Beyond T2 with three-electron density matrices: cyanophosphaethyne (PCCN) with C1–P at 3.1 Å, (8e, 8o)

The model geometry is linear, with these bond lengths in Å: C1–P 1.55; C1–C2 1.37; C2–N 1.17. From there C1–P is set to 3.1 Å, the pieces moving rigidly. H is the Coulomb Hamiltonian of 8 electrons in the 8 natural orbitals of a ¹A₁ CASSCF/cc-pVDZ solution, with 13 inner orbitals (9 a₁, 2 b₁, 2 b₂) kept full. This finite model is defined by its integrals in double precision, and its lower bounds say nothing about the continuum.

Orbitals (C2v labels; main atomic weights):
1 (a₁): σ(C1–C2); C2 2p 32%, C1 2s 31%, C2 2s 18%
2 (a₁): σ(C1–P); P 3p 43%, C1 2p 29%
3 (b₁), 4 (b₂): π(C1–P); P 3p 52%, C1 2p 43%
5 (b₁), 6 (b₂): π*(C1–P); P 3p 49%, C1 2p 46%
7 (a₁): σ*(C1–P); P 3p 57%, C1 2s 22%
8 (a₁): σ*(C1–C2); C1 2p 34%, C2 2s 30%, C1 2s 18%

The determinant Φ with occupations |22220000⟩ lies at −470.2904 hartree. E is H's lowest singlet eigenvalue, in millihartree (mEh) from there, and −E will be called the correlation energy. How much of the gap that the two-electron conditions leave do the four three-electron conditions close, and which of them matter?

Energy bounds are rounded outwards (lower ones down, upper ones up). The gaps and percentages that follow come from the printed numbers, except the last sentence's shares, which are rounded to add up to 100%.

⟨H⟩ is linear in the one- and two-electron density matrices (the moments), so its minimum under conditions that every state obeys is a lower bound, here certified in interval arithmetic. The minimizing moments are called the optimum. With annihilators a, occupations n = a†a and their total N, ⟨B†B⟩ ≥ 0 for any linear combination B of monomials aa (D), a†a† (Q) or a†a (G). For aaa (T1) or a†aa (T2), the three-electron terms cancel in ⟨B†B + BB†⟩ ≥ 0. The moments are spin-invariant, and obey the sum rules ⟨X(N − 8)⟩ = ⟨XS_z⟩ = 0 for X = 1 or a†a.

Full CI (492 ¹A₁ functions) gives a state Ψ with the leading weights |22220000⟩ 0.158, |22111100⟩ 0.138, |22022000⟩ 0.106, |22200200⟩ 0.106, |22002200⟩ 0.073, |21121010⟩ 0.071. With such a weight, Φ may lie well above the Hartree–Fock determinant, which would make relative gaps look smaller. Ψ proves E ≤ −456.8520 and is numerically exact, so a lower bound's gap to that is its own slack. With two-electron moments alone:
conditions | E ≥ | gap | gap over −E | seconds
DQG | −473.09 | 16.238 | 3.6% | 0.2
DQG+T1 | −459.88 | 3.028 | 0.66% | 0.4
DQG+T1+T2 | −457.523 | 0.671 | 0.15% | 2.3

T1 and T2 each ask only that a sum of two squares be positive. With three-electron moments as further unknowns, each square can be held positive alone: ⟨B†B⟩ ≥ 0 for B of type aaa (D3) and a†a†a† (Q3), which add up to T1, and a†aa (E3) and a†a†a (F3), which add up to T2. The sum rules, now also with X = a†a†aa, tie the 56 electron triples to the 28 pairs. The unknowns grow from 352 to 4,488, and the new conditions are matrices of these sizes, by spatial symmetry.
operators | a₁ | a₂ | b₁ | b₂
D3, Q3, spin 1/2 | 52 | 32 | 42 | 42
D3, Q3, spin 3/2 | 12 | 16 | 14 | 14
E3, F3, spin 1/2 | 160 | 96 | 128 | 128
E3, F3, spin 3/2 | 64 | 48 | 56 | 56

Each line below adds some of them to DQG+T1+T2. An eigenvalue is the least value of a condition's mean square over B with coefficients of norm 1, and the last column has those below −10⁻⁵ of the conditions left out, at the optimum found. That optimum is uncertified. Its three-electron moments do not enter ⟨H⟩ and need not be unique, so one violated inequality can sometimes be mended at no cost, even where the whole condition cannot.
added | E ≥ | gap over −E | share of the DQG+T1+T2 gap closed | seconds | eigenvalues
D3 and Q3 | −457.505 | 0.14% | 2.7% | 60 | E3 −0.039, F3 −0.042
E3 | −457.110 | 0.056% | 62% | 68 | D3 −0.00007, Q3 −0.00072, F3 −0.0014
F3 | −457.0305 | 0.039% | 73% | 58 | D3 −0.0013, Q3 −0.00011, E3 −0.0014
E3 and F3 | −456.9313 | 0.017% | 88% | 62 | D3 −0.00002, Q3 −0.00003
all four | −456.9293 | 0.017% | 88% | 65 | –

With D3 and Q3, the optimum violates F3, for example on orbitals 3, 4 [π(C1–P)], 5, 6 [π*(C1–P)] and 7 [σ*(C1–P)]. Take B₁ = a†₆↓a†₇↑a₃↓, B₂ = a†₆↑a†₇↑a₃↑, B₃ = a†₄↓a†₇↑a₅↓ and B₄ = a†₄↑a†₇↑a₅↑.
rounded mean of | Ψ | optimum
B₁†B₁ = n₃↓(1−n₆↓)(1−n₇↑) = n₃↓ − n₃↓n₆↓ − n₃↓n₇↑ + n₃↓n₆↓n₇↑ | 0.256 | 0.277
B₂†B₂ = n₃↑(1−n₆↑)(1−n₇↑) | 0.250 | 0.249
B₃†B₃ = (1−n₄↓)n₅↓(1−n₇↑) | 0.156 | 0.161
B₄†B₄ = (1−n₄↑)n₅↑(1−n₇↑) | 0.161 | 0.151
B₁†B₂ = −(1−n₇↑)a†₃↓a†₆↑a₆↓a₃↑ | 0.045 | 0.029
B₁†B₃ = −(1−n₇↑)a†₃↓a†₄↓a₆↓a₅↓ | −0.081 | −0.087
B₁†B₄ = −(1−n₇↑)a†₃↓a†₄↑a₆↓a₅↑ | −0.165 | −0.175
B₂†B₃ = −(1−n₇↑)a†₃↑a†₄↓a₆↑a₅↓ | −0.165 | −0.175
B₂†B₄ = −(1−n₇↑)a†₃↑a†₄↑a₆↑a₅↑ | −0.081 | −0.085
B₃†B₄ = −(1−n₇↑)a†₄↑a†₅↓a₅↑a₄↓ | 0.045 | 0.029
For B = B₁ + B₂ + B₃ + B₄, the last column gives ⟨B†B⟩ = 0.277 + 0.249 + 0.161 + 0.151 + 2×0.029 − 2×0.087 − 2×0.175 − 2×0.175 − 2×0.085 + 2×0.029 = −0.090, against 0.019 in Ψ. T2 lets this pass, because the optimum's ⟨BB†⟩ is about 0.13, which makes up for it. Imposing this 4×4 block alone gains next to nothing.

With E3, the optimum violates F3, for example on orbitals 1 [σ(C1–C2)], 3, 4 [π(C1–P)] and 5, 6 [π*(C1–P)]. Take B₁ = a†₁↑a†₆↓a₃↓, B₂ = a†₁↑a†₆↑a₃↑, B₃ = a†₁↑a†₄↓a₅↓ and B₄ = a†₁↑a†₄↑a₅↑.
rounded mean of | Ψ | optimum
B₁†B₁ = (1−n₁↑)n₃↓(1−n₆↓) = n₃↓ − n₁↑n₃↓ − n₃↓n₆↓ + n₁↑n₃↓n₆↓ | 0.001903 | 0.002143
B₂†B₂ = (1−n₁↑)n₃↑(1−n₆↑) | 0.001960 | 0.001878
B₃†B₃ = (1−n₁↑)(1−n₄↓)n₅↓ | 0.001398 | 0.001785
B₄†B₄ = (1−n₁↑)(1−n₄↑)n₅↑ | 0.001349 | 0.001379
B₁†B₂ = −(1−n₁↑)a†₃↓a†₆↑a₆↓a₃↑ | 0.000237 | 0.000446
B₁†B₃ = −(1−n₁↑)a†₃↓a†₄↓a₆↓a₅↓ | −0.000606 | −0.000989
B₁†B₄ = −(1−n₁↑)a†₃↓a†₄↑a₆↓a₅↑ | −0.001240 | −0.001371
B₂†B₃ = −(1−n₁↑)a†₃↑a†₄↓a₆↑a₅↓ | −0.001240 | −0.001371
B₂†B₄ = −(1−n₁↑)a†₃↑a†₄↑a₆↑a₅↑ | −0.000607 | −0.000801
B₃†B₄ = −(1−n₁↑)a†₄↑a†₅↓a₅↑a₄↓ | 0.000237 | 0.000446
For B = 3B₁ + 3B₂ + 3B₃ + 4B₄, the last column gives ⟨B†B⟩ = 9×0.002143 + 9×0.001878 + 9×0.001785 + 16×0.001379 + 18×0.000446 − 18×0.000989 − 24×0.001371 − 18×0.001371 − 24×0.000801 + 24×0.000446 = −0.001558, against 0.001331 in Ψ. T2 lets this pass, because the optimum's ⟨BB†⟩ is about 1.0, which makes up for it. Imposing this 4×4 block alone gains next to nothing.

The optima can be compared with Ψ. In this selection, n with no arrow counts both spins, and S is an orbital's spin.
rounded mean of | Ψ | all four | DQG+T1+T2 | DQG
n₁ | 1.988 | 1.988 | 1.987 | 1.981
n₂ | 1.426 | 1.427 | 1.433 | 1.529
n₃, n₄ | 1.110 | 1.113 | 1.126 | 1.198
n₅, n₆ | 0.890 | 0.887 | 0.873 | 0.788
n₇ | 0.574 | 0.574 | 0.569 | 0.500
n₈ | 0.012 | 0.012 | 0.012 | 0.018
a†₅↑a†₅↓a₃↓a₃↑ | −0.342 | −0.342 | −0.342 | −0.302
a†₇↑a†₇↓a₂↓a₂↑ | −0.304 | −0.303 | −0.304 | −0.320
a†₈↑a†₈↓a₁↓a₁↑ | −0.059 | −0.059 | −0.059 | −0.072
S₃·S₄ | −0.091 | −0.091 | −0.094 | −0.099
S₃·S₆ | −0.087 | −0.085 | −0.084 | −0.178

So −456.9293 ≤ E ≤ −456.8520. The three-electron conditions divide the gap by about 0.671/0.0773 = 8.7, for 28 times the run time. What is left is the sum of the certificate's squares in Ψ. In the one found, before rounding, F3 holds 49%, E3 holds 47% and the others 4%.